Slowest relaxation of a stirred mixture of 3 species

N particles react by
2A ⇌ A + C, k = 6 forward, 9 back
A + B ⇌ B + C, k = 4 forward, 6 back
2B ⇌ B + C, k = 2 forward, 3 back
at rates k·nn′/N, or k·n(n − 1)/N for like reactants. Bound the master equation's least nonzero decay rate Δ, over all compositions, as N → ∞.

All bounds are rounded outwards (lower ones down, upper ones up). The percentage width comes from the printed bounds.

Write dp/dt = −Hp/N. Detailed balance holds at A:B:C = 3:3:2, so H is similar to a sum of positive terms hᵢⱼ, one for each pair of particles. Two particles: H = [[12,−9], [−12,9]] on AA,AC; H = [[4,0,−6], [0,4,−3], [−4,−4,9]] on AB,BB,BC; and H = 0 on any other pair. So a pair term has norm 21.

Upper bounds. The fractions obey a′ = −6a² − 4ab + 9ac + 6bc, b′ = −2b² + 3bc, c′ = 6a² + 4ab − 9ac + 2b² − 9bc. Near an equilibrium, linear observables are eigenfunctions up to an error of order 1/√N, so each nonzero eigenvalue x of the linearized dynamics is at least Δ. Among the species present, its matrix is minus the Jacobian. For absent species it is instead minus the rate matrix of one such particle in that background, which counts as lost when a reaction leaves two of them. For example, by composition A:B:C,
0:0:1 has [[9,0,0], [0,9,0], [0,0,0]], x(x − 9)² = 0, so Δ ≤ 9.
3:0:2 has [[18,0,−27], [0,6,0], [−18,0,27]]/5, x(5x − 6)(x − 9) = 0, so Δ ≤ 6/5.
3:3:2 has [[30,0,−45], [0,6,−9], [−30,−6,54]]/8, x(4x² − 45x + 45) = 0, so Δ ≤ (45 − 3√145)/8 ≤ 1.110.

Lower bounds. H² sums products of pair terms that coincide (≥ 0), share one particle (T) or are disjoint (R ≥ 0). If T + tR ≥ κH for n particles and some fixed t, averaging over the n-subsets of N particles gives T + tR(n − 3)/(N − 3) ≥ κH(N − 2)/(n − 2). For large N the left side is at most H², so Δ ≥ κ/(n − 2). For n = 3, κ is the least generalized eigenvalue away from the zero mode. On the classes of connected states on which H acts:
AAA,AAC,ACC: H = [[36,−18,0], [−36,30,−18], [0,−12,18]], T = [[1188,−810,324], [−1620,1134,−486], [432,−324,162]], κ² − 42κ + 81 = 0, κ = 21 − 6√10
AAB,ABB,ABC,BBB,BBC,BCC: H = [[20,0,−15,0,0,0], [0,12,−3,0,−12,0], [−20,−4,22,0,0,−12], [0,0,0,12,−6,0], [0,−8,0,−12,22,−6], [0,0,−4,0,−4,18]], T = [[368,36,−363,0,0,180], [36,144,−63,72,−252,108], [−484,−84,498,0,72,−324], [0,24,0,132,−126,36], [0,−168,36,−252,414,−162], [80,48,−108,48,−108,162]], 25κ⁵ − 1350κ⁴ + 23804κ³ − 149238κ² + 226755κ + 288900 = 0, κ = −0.7985
That proves nothing.
For n = 4, t = 1, κ is the least generalized eigenvalue away from the zero mode. On the classes of connected states on which H acts:
AAAA,AAAC,AACC,ACCC: H = [[72,−27,0,0], [−72,63,−36,0], [0,−36,48,−27], [0,0,−12,27]], T + R = [[5616,−3078,972,0], [−8208,5886,−3240,972], [2592,−3240,2916,−1458], [0,432,−648,486]], (κ − 42)(κ² − 105κ + 486) = 0, κ = 4.853
the 10 states connected to AAAB: κ = −0.9759
That proves nothing.

Lower bounds on Δ as n grows. Knabe's version uses only the n-particle gap ε and the pair term's norm, and the other columns are κ/(n − 2):
n | largest matrix | gap ε of H ≥ | Knabe (ε − 21)/(n − 2) | t = 0 | t = 1 | t = 100 | seconds
3 | 6 | 4.574 | none | fails (≈ −0.80) | fails (≈ −0.80) | fails (≈ −0.80) | 0.01
4 | 10 | 4.977 | none | fails (≈ −0.57) | fails (≈ −0.49) | fails (≈ −0.25) | 0.01
5 | 15 | 5.333 | none | fails (≈ −0.42) | fails (≈ −0.30) | 0.0295 | 0.02
7 | 28 | 6.089 | none | fails (≈ −0.25) | fails (≈ −0.079) | 0.389 | 0.02
10 | 55 | 7.524 | none | fails (≈ −0.12) | 0.113 | 0.727 | 0.03
15 | 120 | 10.87 | none | fails (≈ −0.020) | 0.321 | 0.996 | 0.08
25 | 325 | 20.83 | none | 0.0495 | 0.614 | 1.099 | 0.8

So 1.099 ≤ Δ ≤ 1.110, a width of 0.99% of the upper bound. A worst state (uncertified) at n = 25, t = 100 has mean composition 38:37:25%, against 37.5:37.5:25.0% for the best equilibrium above.